Is there a gap in a qubit chain with the move 010 ↔ 100?

Each site of an infinite chain has the states |0⟩, |1⟩, and H = Σhᵢ, where hᵢ acts on 3 consecutive sites as P₁ + P₂, with orthogonal projectors on
P₁: |010⟩ − |100⟩
P₂: |001⟩
Bound Δ, the infimum of the positive spectrum over all finite defects and domain walls between zero-energy states.

All bounds are rounded outwards (lower ones down, upper ones up). The percentage width comes from the printed bounds, as does the percentage after “at least”, which is rounded down.

The moves conserve the count N(1). Up to period 3, the repeating patterns on which no term acts are 0, 1 and 011.

Upper bounds. H maps a finite defect in such patterns only to other shapes and positions of it, and any positive level among these is at least Δ. A search of hundreds of defects for low levels gave these examples:
- …000 11010 111… and …000 11100 111… form a closed class, which stays in place. On it 2H = [[3,−1], [−1,5]]. Here the lowest level is (4 − √2)/2 ≤ 1.293.
- …000 111… cannot move. On it H = 1.
- …111 00 111… and …111 010 111… form a closed class, which stays in place. On it 2H = [[3,−1], [−1,1]]. Here the lowest level is (2 − √2)/2 ≤ 0.2929.
- …111 000… reaches more than 1000 shapes. Keeping 3, 10, 40, 200, 1000 of them, always adding the narrowest neighbour (widths up to 3, 5, 7, 10, 12), and minimizing ⟨H²⟩/⟨H⟩, which ignores zero modes, gives Δ ≤ 0.200, 0.1504, 0.147199, 0.147173, 0.147173.

On 4 sites, h₁+h₂ splits the strings on which it acts into connected classes:
0001 (and 1 more with this spectrum): 1
0010 0100 1000: [[3,−1,0], [−1,2,−1], [0,−1,1]]/2, characteristic polynomial (x − 1)(4x² − 8x + 1), eigenvalues (2 − √3)/2, 1, (2 + √3)/2
0101 1001: [[1,−1], [−1,3]]/2, characteristic polynomial 2x² − 4x + 1, eigenvalues (2 − √2)/2, (2 + √2)/2
1010 1100: [[1,−1], [−1,1]]/2, eigenvalues 0, 1

On 5 sites, h₁+h₂+h₃ has these classes:
00001 (and 3 more with this spectrum): 1
00010 00100 01000 10000: [[3,−1,0,0], [−1,4,−1,0], [0,−1,2,−1], [0,0,−1,1]]/2, characteristic polynomial (x − 1)(2x³ − 8x² + 8x − 1), eigenvalues 0.145, 1, 1.40, 2.45
00101 01001 10001: [[3,−1,0], [−1,4,−1], [0,−1,3]]/2, eigenvalues 1, 3/2, 5/2
01010 01100 10010 10100 11000: [[2,−1,−1,0,0], [−1,1,0,0,0], [−1,0,4,−1,0], [0,0,−1,2,−1], [0,0,0,−1,1]]/2, characteristic polynomial (x − 1)(4x² − 6x + 1)(4x² − 10x + 1), eigenvalues (5 − √21)/4, (3 − √5)/4, 1, (3 + √5)/4, …
01011 10011 (and 1 more with this spectrum): [[1,−1], [−1,3]]/2, characteristic polynomial 2x² − 4x + 1, eigenvalues (2 − √2)/2, (2 + √2)/2
11010 11100: [[1,−1], [−1,1]]/2, eigenvalues 0, 1

Lower bounds. Let εₘ be the least nonzero level of m consecutive terms with open ends. Terms more than 2 apart commute, so their products are ≥ 0, and ‖h‖ ≤ 1. Squaring the block and adding its translates, as Knabe did, then gives Δ ≥ (mεₘ − 2²)/(m − 2), which no length below makes positive. More flexibly, a semidefinite program makes Σᵢⱼhᵢhⱼ/(m − |i − j|) − γΣhᵢ/m + Y⊗1 − 1⊗Y ≥ 0 on the block, where Y acts on the excited states of m − 1 terms, within each class of strings that they connect. Over all translates Y cancels and only distant products are missing, so H² ≥ γH and Δ ≥ γ.
m | largest matrix | εₘ ≥ | in the class of | unknowns in Y | γ | seconds
3 | 5 | 0.1043 | 01010 | 12 | fails (≈ −0.42) | 0.02
4 | 9 | 0.1043 | 101010 | 42 | 0.1387 | 0.06
5 | 14 | 0.1043 | 1101010 | 127 | 0.1439 | 0.1
6 | 28 | 0.1043 | 01101010 | 399 | 0.147155 | 0.3
7 | 48 | 0.1043 | 011101010 | 1250 | 0.147172 | 1
8 | 90 | 0.1043 | 0111101010 | – | not run | 0.09
9 | 165 | 0.1043 | 01101101010 | – | not run | 0.2

What mattered at m = 7. Each version of that inequality is limited by a worst block state (uncertified), whose products at distance 0, 1, … add up to about the best γ, in units of its energy. With Y = 0 it has ≈0, ≈0, ≈0, ≈0, 54, 12, 34% of its energy on successive terms (averaged over degenerate states), whereas Y forces equal shares.
version | % of its energy in the leading parts of h | products by distance | γ
Y = 0 | P₁: 91, P₂: 9 | 1.000, −0.262, −0.839, ≈0, ≈0, ≈0, ≈0 | none
no products beyond distance 2 | P₁: 93, P₂: 7 | 1.0000, −0.5231, −0.4291 | 0.0478
full | P₁: 81, P₂: 19 | 1.000, −0.977, 0.122, 0.002, 0.001, 0.0001, ≈0 | 0.147172

So 0.147172 ≤ Δ ≤ 0.147173, a width of under 0.001% of the upper bound. The level ε₉ ≤ 0.1044, with ≈0, ≈0, ≈0, ≈0, ≈0, ≈0, 19, 55, 26% of its energy on successive terms (averaged over its degenerate states), lies at least 29% below Δ: the ends put it inside the bulk gap.